The two lowest ³S levels of charges −1, −1, +3/2 with masses 1, 1, ∞, by a spectral homotopy

Particles 1, 2 and 3 have charges −1, −1, +3/2 and masses 1, 1, ∞, and move in continuous space. The first two are identical, with spin ½. With ħ = 1,
H = p₁²/2 + p₂²/2 − 1.5/r₁ − 1.5/r₂ + 1/r₁₂,
where r₁ and r₂ are measured from particle 3.
The ³S sector has L = 0, even parity and antisymmetry in the positions of 1 and 2. Its continuum starts at E∞ = −1.125, the 1s energy of the pair (1, 3). Enclose its lowest levels E₁ ≤ E₂, relative to the binding energies Bₖ = E∞ − Eₖ, taking the bound on E₃ from a homotopy.

Bounds and the final ranges are rounded outwards (lower ends down, upper ends up), but Ritz values along the path to the nearest. Gaps, shortfalls and margins come from the printed numbers, unless stated otherwise.

The start. Dropping 1/r₁₂ leaves the hydrogenic H(0), whose lowest ³S levels are at least −1.40625 (1s2s), −1.25000 (1s3s), −1.19532 (1s4s), −1.17000 (1s5s), −1.15625 (1s6s), −1.14796 (1s7s), −1.14258 (1s8s), −1.13889 (1s9s), −1.13625 (1s10s) and −1.13430 (1s11s).

The homotopy. H(t) = H(0) + t × 1/r₁₂ increases with t, so a lower bound on a level holds for all later t. Each step picks a t at which level j is still under the known bound ρ on level j + 1, and bounds level j by Temple's inequality, Eⱼ ≥ ⟨H⟩ − σ²/(ρ − ⟨H⟩), for a function of 107 terms with variance σ². It starts from H(0)'s level 10, and rounds each bound down:
t | known | ⟨H(t)⟩ | σ² | new
0.14 | E₁₀ ≥ −1.1343 | −1.134330 | 2.02e-9 | E₉ ≥ −1.1344
0.275 | E₉ ≥ −1.1344 | −1.134453 | 6.14e-9 | E₈ ≥ −1.13457
0.405 | E₈ ≥ −1.13457 | −1.134704 | 1.06e-8 | E₇ ≥ −1.13479
0.54 | E₇ ≥ −1.13479 | −1.134956 | 1.43e-8 | E₆ ≥ −1.13505
0.68 | E₆ ≥ −1.13505 | −1.135212 | 1.65e-8 | E₅ ≥ −1.13532
0.825 | E₅ ≥ −1.13532 | −1.135487 | 1.71e-8 | E₄ ≥ −1.13559
0.975 | E₄ ≥ −1.13559 | −1.135821 | 1.72e-8 | E₃ ≥ −1.1359
So the index falls from 10 to 3, and that level's Ritz value at t = 1 is −1.13491.

The lowest Ritz values along the path, in the homotopy's space of 107 terms:
t | E₁ | E₂ | E₃ | E₄ | E₅
0 | −1.40625 | −1.25000 | −1.19531 | −1.17000 | −1.15625
0.25 | −1.33880 | −1.21690 | −1.17592 | −1.15731 | −1.14731
0.5 | −1.27768 | −1.18802 | −1.15928 | −1.14652 | −1.13976
0.75 | −1.22357 | −1.16364 | −1.14554 | −1.13772 | −1.13365
1 | −1.17763 | −1.14423 | −1.13491 | −1.13103 | −1.12905

Temple and Lehmann. Take the bound on E₃ as ρ = −1.1359. No level lies between E₂ and ρ, so (H − E₂)(H + 1.1359) ≥ 0. Any ψ with ⟨H⟩ < −1.1359 and variance σ² then gives E₂ ≥ ⟨H⟩ − σ²/(−1.1359 − ⟨H⟩). Temple's bound uses the second Rayleigh–Ritz function, and Lehmann's the function that maximizes the right-hand side, among
ψ = P(Ω) exp(−1.5r₁ − 0.28r₂) + P(Ω − 2) exp(−1.7r₁ − 1.7r₂) − (1 ↔ 2),
where each P(n) is any polynomial of degree n in r₁, r₂, r₁₂ (absent for n < 0). For φ = exp(−1.5r₁ − 0.28r₂), with θᵢ the angle at particle i,
Hφ/φ ≈ −1.1642 − 1.22/r₂ + 1/r₁₂,
[H, r₁₂]φ/φ ≈ −2/r₁₂ + 1.5 cos θ₁ + 0.28 cos θ₂,
so a factor 1 + 0.5r₁₂ cancels φ's pole at r₁₂ = 0. In ψ the exchange term adds a node there, which changes that factor to 1 + 0.25r₁₂. The table gives the Ritz upper bound, that function's variance, the two lower bounds, and the gap from Lehmann to Ritz.
Ω | terms | Ritz | σ² | Temple | Lehmann | gap/B₂ | seconds
1 | 4 | −1.065 | 0.123 | – | – | – | 0.01
2 | 10 | −1.1422 | 5.34e-4 | −1.227 | −1.164 | 1.1 | 0.01
3 | 21 | −1.1439 | 2.24e-4 | −1.172 | −1.1457 | 0.094 | 0.04
4 | 38 | −1.14421 | 2.26e-5 | −1.1470 | −1.14442 | 0.011 | 0.08
5 | 63 | −1.144226 | 3.42e-6 | −1.14464 | −1.144251 | 0.0013 | 0.2
6 | 97 | −1.1442275 | 1.25e-7 | −1.144243 | −1.1442307 | 1.7e-4 | 0.3
7 | 142 | −1.144227638 | 1.805e-8 | −1.1442299 | −1.14422790 | 1.4e-5 | 0.8
8 | 199 | −1.144227641 | 7.19e-10 | −1.144227728 | −1.144227679 | 2.0e-6 | 2
Up to Ω = 1 the Ritz value exceeds −1.1359, so no lower bound is given. At Ω = 2, by the unrounded values, Lehmann gives up about 2.2e-4 in ⟨H⟩ to cut σ² from 5.34e-4 to 1.32e-4. Interval arithmetic certifies −1.144227679 ≤ E₂ ≤ −1.144227641, and the upper bound gives the scale B₂ ≈ 0.01923.

A certificate of 9 terms:
ψ = (1 − 1.2r₂ − 0.16r₁₂ + 0.11r₂² + 0.027r₁r₂ − 0.027r₁r₁₂ + 0.011r₁₂² + 0.00068r₂³r₁₂ − 0.00035r₂²r₁₂²) exp(−1.5r₁ − 0.28r₂) − (1 ↔ 2)
has ⟨H⟩ ≈ −1.14414 and σ² ≈ 4.28e-5. Subtracting 4.28e-5/0.00824 gives E₂ ≥ −1.1494, which is 0.27 B₂ short of the upper bound. Refitting without each term in turn, with unrounded coefficients, multiplies the shortfall by 2.3, 2.6, 2.2, 1.9, 1.3, 1.3, 1.6, 3.9, 3.8.

Uncertified moments of three trial functions for E₂, where a cusp is the mean logarithmic slope of ψ at contact:
function | Ritz, Ω = 2 | Lehmann, Ω = 2 | Ritz, Ω = 8
⟨r₁⟩ = ⟨r₂⟩ | 8.137 | 8.041 | 10.29
⟨r₁₂⟩ | 15.33 | 15.14 | 19.61
⟨1/r₁₂⟩ | 0.08904 | 0.09133 | 0.06675
cusp in r₁ (Kato's value: −1.5) | −1.508 | −1.501 | −1.500

Level 1. The lower bound on E₂, rounded down, now serves as ρ = −1.1443, with
ψ = P(Ω) exp(−1.5r₁ − 0.42r₂) + P(Ω − 2) exp(−1.7r₁ − 1.7r₂) − (1 ↔ 2). Its first term has Hφ/φ ≈ −1.2132 − 1.08/r₂ + 1/r₁₂.
Ω | terms | Ritz | σ² | Temple | Lehmann | gap/B₁ | seconds
0 | 1 | −1.110 | 0.117 | – | – | – | 0.01
1 | 4 | −1.176 | 7.50e-4 | −1.200 | −1.189 | 0.25 | 0.01
2 | 10 | −1.1775 | 1.23e-4 | −1.1813 | −1.1787 | 0.023 | 0.01
3 | 21 | −1.177628 | 2.09e-5 | −1.17826 | −1.17786 | 0.0044 | 0.03
4 | 38 | −1.1776306 | 1.85e-6 | −1.177687 | −1.177665 | 6.5e-4 | 0.06
6 | 97 | −1.17763081 | 3.64e-8 | −1.1776320 | −1.17763142 | 1.2e-5 | 0.3
8 | 199 | −1.1776308121 | 1.03e-9 | −1.177630844 | −1.177630830 | 3.4e-7 | 2
Up to Ω = 0 the Ritz value exceeds −1.1443, so no lower bound is given. At Ω = 2, by the unrounded values, Lehmann gives up about 9.5e-5 in ⟨H⟩ to cut σ² from 1.23e-4 to 4.01e-5. So −1.177630830 ≤ E₁ ≤ −1.1776308121, and the upper bound gives the scale B₁ ≈ 0.05263.

A certificate of 8 terms:
ψ = (r₂ + 0.76r₁ + 0.26r₁₂ + 0.29r₂² − 0.48r₁r₂ + 0.26r₁r₁₂ + 0.044r₁r₂r₁₂ − 0.03r₁r₁₂²) exp(−1.5r₁ − 0.42r₂) − (1 ↔ 2)
has ⟨H⟩ ≈ −1.17736 and σ² ≈ 8.59e-5. Subtracting 8.59e-5/0.03306 gives E₁ ≥ −1.1800, which is 0.045 B₁ short of the upper bound. Refitted without each term in turn, the shortfall grows by factors of 5.4, 3.6, 4.4, 17, 4.0, 2.5, 1.9, 1.5.

What mattered for E₁. With the space at Ω = 6 restricted in one way at a time, the unrounded bounds lie this far from the unrounded Ritz value at Ω = 8, in units of B₁:
restriction | terms | Ritz above | Lehmann below
full space | 97 | 3.0e-8 | 1.1e-5
without exp(−1.7r₁ − 1.7r₂) | 84 | 1.8e-6 | 2.4e-4
no r₁₂ in P | 34 | 0.011 | 0.058
even powers of r₁₂ in P | 58 | 3.1e-4 | 0.015
P linear in r₁₂ | 59 | 6.4e-5 | 0.0053
P quadratic in r₁₂ | 76 | 9.4e-7 | 2.0e-4
exact cusps for each exponential | 72 | 2.7e-6 | 2.1e-4

What the starting level buys:
start at t = 0 | steps in t | E₃ ≥ | margin over E₂'s upper bound, in B₂
E₃ ≥ −1.19532 | none | −1.19532 | too low
E₄ ≥ −1.17 | 0.33 | −1.17055 | too low
E₅ ≥ −1.15625 | 0.27, 0.54 | −1.15723 | too low
E₆ ≥ −1.14796 | 0.225, 0.45, 0.685 | −1.14921 | too low
E₇ ≥ −1.14258 | 0.195, 0.39, 0.585, 0.79 | −1.14392 | 0.016
E₈ ≥ −1.13889 | 0.17, 0.34, 0.51, 0.685, 0.865 | −1.14035 | 0.20
E₉ ≥ −1.13625 | 0.155, 0.3, 0.45, 0.605, 0.765, 0.925 | −1.13784 | 0.33
E₁₀ ≥ −1.1343 | 0.14, 0.275, 0.405, 0.54, 0.68, 0.825, 0.975 | −1.1359 | 0.43
For comparison, Bazley's method, which replaces 1/r₁₂ by the inverse of the matrix of r₁₂ on 10 hydrogenic states, gives E₃ ≥ −1.13514, a margin of 0.47 B₂.

What follows. Far out, the outer particle feels −0.5/r, so B = 0.125/ν² defines an effective quantum number ν. The last 2 columns show how far each lower bound falls short of the best upper one, divided by that level's scale.
k | Bₖ | ν | H(0) | Lehmann
1 | 0.0526308121 to 0.0526308300 | 1.541 to 1.542 | 4.3 | 3.4e-7
2 | 0.019227641 to 0.019227679 | 2.549 to 2.550 | 5.5 | 2.0e-6